Stability against breakup of charges (−1, −1, −1, −1, +4) of masses (10, 3, 3, 2, 1)

Five point charges move in continuous three-dimensional space, with H = Σ pᵢ²/2mᵢ + Σᵢ<ⱼ qᵢqⱼ/rᵢⱼ and ħ = 1. Particles 1 to 5 have charges −1, −1, −1, −1, +4 and masses 10, 3, 3, 2, 1. E is the bottom of the spectrum, at zero total momentum, with identical particles symmetric in space. Labels such as 15 name groups of particles. Is there a bound state, and by how much?

All bounds are rounded outwards (lower ones down, upper ones up). Percentages come from the printed numbers and, except the first trial function's, are rounded down.

By the HVZ theorem the continuum starts at the lowest breakup into two fragments. A trial energy proves binding only against lower bounds on those. A fragment with no attraction counts as 0, and a pair with attraction −g/r and ν = 1/mᵢ + 1/mⱼ has −g²/(2ν). Triples are bounded below by a verified local energy (Barta) or by their pairs, and quadruples by a splitting into triples. Upper bounds come from Gaussians or from their own breakups. Rounded outwards:
15: g = 4, ν = 1.1, energy [−7.2728, −7.2727]
25, 35: g = 4, ν = 4/3, energy −6
45: g = 4, ν = 1.5, energy [−5.3334, −5.3333]
125, 135: [−13.0748, −13.0550], at least 79% below its pair 15
145: [−12.1619, −12.1291], at least 66% below its pair 15
235: [−11.3768, −11.3575], at least 89% below its pair 25
245, 345: [−10.5756, −10.5559], at least 75% below its pair 25
1235: [−17.4830, −16.8783]
1245, 1345: [−16.5911, −16.0767]
2345: [−14.7421, −14.3415]

The breakups, up to symmetry, are:
fragments | their charges | energy
1235 + 4 | +1, −1 | [−17.4830, −16.8783]
1245 + 3 | +1, −1 | [−16.5911, −16.0767]
2345 + 1 | +1, −1 | [−14.7421, −14.3415]
125 + 34 | +2, −2 | [−13.0748, −13.0550]
145 + 23 | +2, −2 | [−12.1619, −12.1291]
235 + 14 | +2, −2 | [−11.3768, −11.3575]
245 + 13 | +2, −2 | [−10.5756, −10.5559]
234 + 15 | −3, +3 | [−7.2728, −7.2727]
124 + 35 | −3, +3 | −6
123 + 45 | −3, +3 | [−5.3334, −5.3333]
1234 + 5 | −4, +4 | 0
The lowest is 1235 + 4. If the lowest breakup has oppositely charged fragments, their 1/r tail binds them. Here every breakup is of that type. So the system is bound whatever a trial function gives.

A first trial function is exp(−Σ aᵢⱼrᵢⱼ²), with a₁₅ = 3.0, a₂₅ = a₃₅ = 1.4, a₄₅ = 0.42 and the rest zero. Its kinetic energy is (3/2)Σaν ≈ (3/2)(3.0 × 1.1 + 2 × 1.4 × 4/3 + 0.42 × 1.5) ≈ 11.50. Each ⟨1/r⟩ is √(8/(πΩ)), where Ω is the pair's resistance in a network of conductances aᵢⱼ: Ω₁₂ = Ω₁₃ = 1.048, Ω₁₄ = 2.714, Ω₁₅ = 0.3333, Ω₂₃ = 1.429, Ω₂₄ = Ω₃₄ = 3.095, Ω₂₅ = Ω₃₅ = 0.7143, Ω₄₅ = 2.381. The potential energy is 2 × 1.559 + 0.9686 − 4 × 2.764 + 1.335 + 2 × 0.9071 − 8 × 1.888 − 4 × 1.034 ≈ −23.06. The total, about −11.56, is 34% short of −17.4830.

Sums of such Gaussians, symmetrized and with every aᵢⱼ locally optimized as a random search adds terms, under a growing cap on their widths, give in ball arithmetic the upper bounds U. Margins are relative, and rounded down.
Gaussians | U | margin below −17.4830 | below −16.8783 (no proof) | seconds
1 | −15.55 | −11.1% | −7.87% | 0.03
4 | −17.58 | 0.554% | 4.15% | 0.1
12 | −18.05 | 3.24% | 6.94% | 0.5
35 | −18.1940 | 4.06% | 7.79% | 1.4
100 | −18.2215 | 4.22% | 7.95% | 4.9
300 | −18.2255 | 4.24% | 7.98% | 28

U first passes −17.4830 with four Gaussians. The system is bound, by at least 0.742. A separate splitting of H into triples gives E ≥ −19.697, so the binding energy is at most 2.82.

In the last trial state (⟨1/r⟩ is rounded so as to raise the energy, and ⟨r⟩ is uncertified):
pairs | qᵢqⱼ | ⟨1/r⟩ | ⟨r⟩ | ⟨r⟩ of the pair alone
12, 13 | +1 | 2.5633 | 0.516 | –
14 | +1 | 2.0033 | 0.686 | –
15 | −4 | 4.0477 | 0.359 | 0.413
23 | +1 | 2.0385 | 0.647 | –
24, 34 | +1 | 1.6701 | 0.802 | –
25, 35 | −4 | 2.9701 | 0.500 | 0.500
45 | −4 | 2.2517 | 0.676 | 0.563